Thermal correlation of the spin-½ XXZ model on the NbO net with two types of bond at T = 16

The infinite NbO net has sites A, B and C in each cell (x,y,z). With a bare letter meaning cell 0, the bonds of type 1 are the translates of A–B, A–B(−1,−1,0), A–C and A–C(−1,0,−1); those of type 2 are the translates of B–C(0,1,0) and B–C(0,0,−1). Each site has Pauli matrices X, Y, Z, and H is the sum of XᵢXⱼ + YᵢYⱼ + 3 ZᵢZⱼ over bonds of type 1 and (1/2) XᵢXⱼ + (1/2) YᵢYⱼ + (3/2) ZᵢZⱼ over bonds of type 2. Bound ⟨Z₁Z₂⟩, where spin 1 is on A and spin 2 is on B, in any equilibrium state at temperature T = 16 that has all of H's symmetries.

Bounds are rounded outwards (lower ones down, upper ones up), unless marked "about". Gaps come from the printed numbers.

In equilibrium no local operator a can lower the free energy, which gives the energy–entropy balance ⟨a†[H,a]⟩/T ≥ ⟨a†a⟩ ln(⟨a†a⟩/⟨aa†⟩). The right side is convex, and so at least its tangent (1 + t)⟨a†a⟩ − c⟨aa†⟩ whenever c ≥ eᵗ.

Number the nearby sites 3 = B(−1,−1,0), 4 = C, 5 = C(−1,0,−1), 6 = A(1,1,0), 7 = C(0,1,0), 8 = C(0,0,−1). Then [H, X₁] = −2iZ₁Y₂ + 6iY₁Z₂ − 2iZ₁Y₃ + 6iY₁Z₃ − 2iZ₁Y₄ + 6iY₁Z₄ − 2iZ₁Y₅ + 6iY₁Z₅ and [H, Z₁] = −2iY₁X₂ + 2iX₁Y₂ − 2iY₁X₃ + 2iX₁Y₃ − 2iY₁X₄ + 2iX₁Y₄ − 2iY₁X₅ + 2iX₁Y₅, and so on. Symmetry, with complex conjugation, reduces the averages needed below to m₁ = ⟨Z₁Z₂⟩, m₂ = ⟨X₁X₂⟩, m₃ = ⟨X₂X₇⟩, m₄ = ⟨Z₂Z₇⟩, m₅ = ⟨Z₁Z₆⟩, m₆ = ⟨Z₁Z₇⟩, m₇ = ⟨X₁X₆⟩, m₈ = ⟨X₁X₇⟩, m₉ = ⟨Z₂Z₃⟩, m₁₀ = ⟨Z₂Z₄⟩, m₁₁ = ⟨X₂X₃⟩ and m₁₂ = ⟨X₂X₄⟩. Each inequality is scaled to whole numbers.

For a lower bound:
a = X₂ + iZ₁Y₂ has ⟨a†a⟩ = 2 − 2m₁, ⟨aa†⟩ = 2 + 2m₁ and ⟨a†[H,a]⟩ = 12 − 24m₁ − 24m₂ − 4m₃ − 12m₄ + 12m₅ + 12m₆, and with t = 3/2, c = 9/2 gives 19 + 50m₁ − 6m₂ − m₃ − 3m₄ + 3m₅ + 3m₆ ≥ 0.
a = X₂ − X₁ − iY₁Z₂ + iZ₁Y₂ has ⟨a†a⟩ = 4 − 4m₁ − 8m₂, ⟨aa†⟩ = 4 + 4m₁ and ⟨a†[H,a]⟩ = 32 − 80m₁ − 96m₂ − 8m₃ − 12m₄ + 12m₅ + 12m₆ + 8m₇ + 8m₈ + 12m₉ + 24m₁₀ + 8m₁₁ + 16m₁₂, and with t = 3/2, c = 9/2 gives 40 + 92m₁ + 56m₂ − 2m₃ − 3m₄ + 3m₅ + 3m₆ + 2m₇ + 2m₈ + 3m₉ + 6m₁₀ + 2m₁₁ + 4m₁₂ ≥ 0.
The positive operator (1 + Z₂Z₇)(1 − Z₁Z₇) gives 1 − m₁ + m₄ − m₆ ≥ 0.
Added with weights 9, 1, 29, these make 240 + 513m₁ + 2m₂ − 11m₃ − m₄ + 30m₅ + m₆ + 2m₇ + 2m₈ + 3m₉ + 6m₁₀ + 2m₁₁ + 4m₁₂ ≥ 0. As no m exceeds 1 in size, m₁ ≥ −16/27, about −0.593.

For an upper bound:
a = X₁ has ⟨a†a⟩ = 1, ⟨aa†⟩ = 1 and ⟨a†[H,a]⟩ = −24m₁ − 8m₂, and with t = 0, c = 1 gives −3m₁ − m₂ ≥ 0.
a = X₁X₂ + Y₁Y₂ has ⟨a†a⟩ = 2 − 2m₁, ⟨aa†⟩ = 2 − 2m₁ and ⟨a†[H,a]⟩ = −48m₁ − 16m₂ − 4m₃ − 12m₄ + 12m₅ + 12m₆ + 12m₉ + 24m₁₀, and with t = 0, c = 1 gives −12m₁ − 4m₂ − m₃ − 3m₄ + 3m₅ + 3m₆ + 3m₉ + 6m₁₀ ≥ 0.
a = X₂ + X₁ − iY₁Z₂ − iZ₁Y₂ has ⟨a†a⟩ = 4 + 4m₁, ⟨aa†⟩ = 4 − 4m₁ + 8m₂ and ⟨a†[H,a]⟩ = −16 − 64m₁ − 32m₂ − 8m₃ − 12m₄ − 12m₅ − 12m₆ − 12m₉ − 24m₁₀, and with t = 1/4, c = 9/7 gives −24 − 396m₁ + 232m₂ − 14m₃ − 21m₄ − 21m₅ − 21m₆ − 21m₉ − 42m₁₀ ≥ 0.
Added with weights 193, 7, 1, these make −24 − 1059m₁ + 11m₂ − 21m₃ − 42m₄ ≥ 0. As no m exceeds 1 in size, m₁ ≤ 50/1059, about 0.047.

Imposing this for every a on k connected sites, at 12 equally spaced t up to ±1.1, with stationarity and positive density matrices on k + 1 sites, is a semidefinite program. Gaps are relative to the size of a 14-site cluster's uncertified −0.19.
k | shapes of k sites | unknown averages | m₁ ≥ | m₁ ≤ | gap | time
1 | 2 | 4 | −1.000 | 0.146 | 603% | 0.1 s
2 | 2 | 14 | −0.475 | −0.064 | 216% | 0.2 s
3 | 5 | 125 | −0.326 | −0.111 | 113% | 5 s

At k = 3, the range is [−0.995, 1.000] without the balance inequalities, [−0.984, −0.107] with only the negative t, [−0.327, −0.098] with only the positive t, and [−0.337, −0.108] with four t up to ±0.9. Leaving out stationarity changes neither end by as much as 0.001. At other temperatures, with the t spaced to suit, it is [−0.053, −0.042] at T = 64, [−0.121, −0.076] at T = 32, [−0.759, −0.117] at T = 8 and [−0.985, −0.073] at T = 4.